Weighted clusters for the spin-1/2 J–Q model on the bilayer trellis lattice, J = (1, 1, 1, 1), Q = 5

Spins 1/2 sit on the infinite bilayer trellis lattice. Its 2D cell has four sites (A1 to A4), and A1(1,0) is A1 shifted by (1,0) cells. Each cell's twelve bonds form four symmetry classes:
class 1, J₁ = 1: A1–A1(1,0), A2–A2(1,0), A3–A3(1,0), A4–A4(1,0) (in a layer, making chains)
class 2, J₂ = 1: A1–A2, A1–A2(1,0), A3–A4, A3–A4(−1,0) (in a layer, making chains)
class 3, J₃ = 1: A1–A2(0,1), A3–A4(0,−1) (in a layer, making dimers)
class 4, J₄ = 1: A1–A4, A2–A3 (rungs, making dimers)
H = Σ J Sᵢ·Sⱼ − Q Σ R counts each bond once, with Q = 5 and ħ = 1. Each cell has a term R on the ring A1–A2(0,1)–A3(0,1)–A4. On a ring 1–2–3–4, R = Π₁₂Π₃₄ + Π₁₄Π₂₃, with the singlet projector Πᵢⱼ = 1/4 − Sᵢ·Sⱼ. Bound the ground-state energy per site, e.

Bounds are rounded outwards (lower ones down, upper ones up). Gaps and percentages come from the printed numbers.

Let c₁, c₂, c₃, c₄ be the means of ⟨S·S⟩ over each class and r that of ⟨R⟩ over the rings. Then e = c₁ + c₂ + 0.5 c₃ + 0.5 c₄ − 1.25 r. One bond has S·S = −3/4, 1/4 at total spin 0, 1, with levels −0.75, 0.25. R lies between 0 and 3/2. Term by term, e ≥ −3 × 0.75 − (1/4) × 7.5 = −4.1250.

Any state bounds e from above. These repeat a unit along the given cell vectors, perhaps with commuting or disjoint gates on top, so that interval arithmetic can evaluate them on the infinite lattice.
optimized unit | repeated by | e ≤
20 unentangled spins | (3,−1) (2,1) | −1.1545
one 16-site cluster | (3,−1) (1,1) | −2.3918
one 16-site cluster joined by four 4-site gates | (3,−1) (1,1) | −2.3918

For Anderson's cluster bound, spread one cell's total couplings, 4 for c₁, 4 for c₂, 2 for c₃, 2 for c₄ and −5 for r, over the matching terms in a cluster, to make an operator W. Averaged over its symmetry copies, ⟨W⟩ = 4e in the ground state, so e ≥ λ/4 for its lowest eigenvalue λ. The weights can be tuned, and other terms added with weights that cancel over equivalent places, since neither changes that average. These are five of 28 clusters tried with tuned weights, each the best trade-off of bound and simplicity in its size range, except IV, picked as a weaker contrast:
I, A1 with its six neighbours and one further site: A1, A2(0,1), A4, A3(0,1), A2, A2(1,0), A1(1,0), A1(−1,0)
II, A1 with its six neighbours and three further sites: A1, A2(0,1), A4, A3(0,1), A2, A2(1,0), A1(1,0), A1(−1,0), A2(−1,0), A2(2,0)
III, a class-3 bond with its ten neighbours: A1, A2(0,1), A4, A3(0,1), A1(1,0), A1(−1,0), A2(1,1), A2(−1,1), A2, A1(0,1), A2(1,0), A1(−1,1)
IV, a square with eight of its 16 neighbours: A1, A4, A3(0,1), A2(0,1), A2, A3, A1(0,1), A2(1,0), A3(1,0), A4(0,1), A1(−1,1), A4(−1,1)
V, a square with six of its 14 neighbours and six further sites: A1, A4, A4(1,0), A1(1,0), A2(1,0), A3(1,0), A1(1,−1), A4(1,−1), A2, A3, A2(2,0), A3(2,0), A1(0,−1), A4(0,−1), A1(2,−1), A4(2,−1)

The table has certified lower bounds on e, with the number of free weights in brackets. The gap is from a row's best bound to the best trial state's energy, relative to 2.2356, that state's depth below the infinite-temperature energy −0.15625.
cluster | sites | bonds by class | equal weights | tuned weights | added pair terms | added four-site terms | gap | seconds
I | 8 | 3+4+2+2 | −2.8045 | −2.4490 (4) | −2.4490 (5) | none free | 2.6% | 0.2
II | 10 | 5+6+2+2 | −2.7839 | −2.4490 (6) | −2.4388 (9) | −2.4387 (27) | 2.1% | 0.3
III | 12 | 6+8+4+2 | −2.7665 | −2.4490 (4) | −2.4473 (5) | −2.4451 (15) | 2.4% | 2
IV | 12 | 4+8+2+6 | −2.9963 | −2.9576 (1) | none free | none free | 25% | 0.6
V | 16 | 10+8+6+8 | −2.5295 | −2.4286 (9) | −2.4246 (19) | not run | 1.5% | 33
On V, tuned weights close 73% of the gap from −2.5295 and added pair terms 2.9%. The 10 sites of II beat the 12 of IV by 0.5189.

Number the sites of I from 1 to 8. Each row's terms share its weight evenly.
for | terms | equal weight | mean in a ground state of that W | tuned weight
c₁ | 1–7, 1–8 | 8/3 | −0.007 | 3.87
c₁ | 5–6 | 4/3 | −0.343 | 0.13
c₂ | 1–5, 1–6 | 2 | 0.007 | 3.62
c₂ | 5–8, 6–7 | 2 | −0.629 | 0.38
c₃ | 1–2 | 1 | −0.500 | 5.46
c₃ | 3–4 | 1 | −0.500 | −3.46
c₄ | 1–3 | 1 | −0.500 | 5.46
c₄ | 2–4 | 1 | −0.500 | −3.46
r | 1–2–4–3 | −5 | 1.500 | −5
Equal weights let c₂ be −0.629 on 5–8 but 0.007 on the equivalent 1–5. Tuning gives these two terms the weights 0.19 and 1.8, and both means become −0.060 in a mixture of the tuned W's lowest states. For total Sᶻ = 0, 1, 2, 3, 4, W's lowest levels are −9.7972, −9.7972, −9.7955, −8.0907, 3.0000. With these rounded weights, interval Cholesky factorization proves W ≥ −9.7973, so e ≥ −2.4494. The table's −2.4490 comes from a separate certificate, with the weights tuned to seven decimals.

The best lower bound is the table's entry for V with added pair terms, whose certificate isn't printed. So −2.4246 ≤ e ≤ −2.3918, which is 1.2373 to 1.2701 below the unentangled state's −1.1545. Diagonalizing 20 sites with periods (3,−1) (2,1) gives an uncertified −2.4205.
uncertified mean | optimum of cluster V | best trial state | difference × coefficient in e
c₁ | −0.0504 | −0.0230 | 0.0274
c₂ | −0.0501 | −0.0109 | 0.0392
c₃ | −0.4915 | −0.4962 | −0.0024
c₄ | −0.4955 | −0.4993 | −0.0019
r | 1.4645 | 1.4882 | −0.0296
The last column adds up to 0.0327, which differs from cluster V's gap of 0.0328 owing to rounding.

Retuning cluster III, without added terms, at other values of Q gives these bounds, beside some of its uncertified means:
Q | e ≥ | r
2 | −1.3874 | 1.35
3 | −1.7322 | 1.40
4 | −2.0876 | 1.44
6 | −2.8139 | 1.47
7 | −3.1813 | 1.47
9 | −3.9203 | 1.48
Used as a trial state at another Q, the original ground state has energy e + (−0.25 r)(Q − 5), which can't be below that row's bound. Since e ≤ −2.3918, Q = 2 gives r ≥ (−1.3874 + 2.3918)/0.75 ≥ 1.339.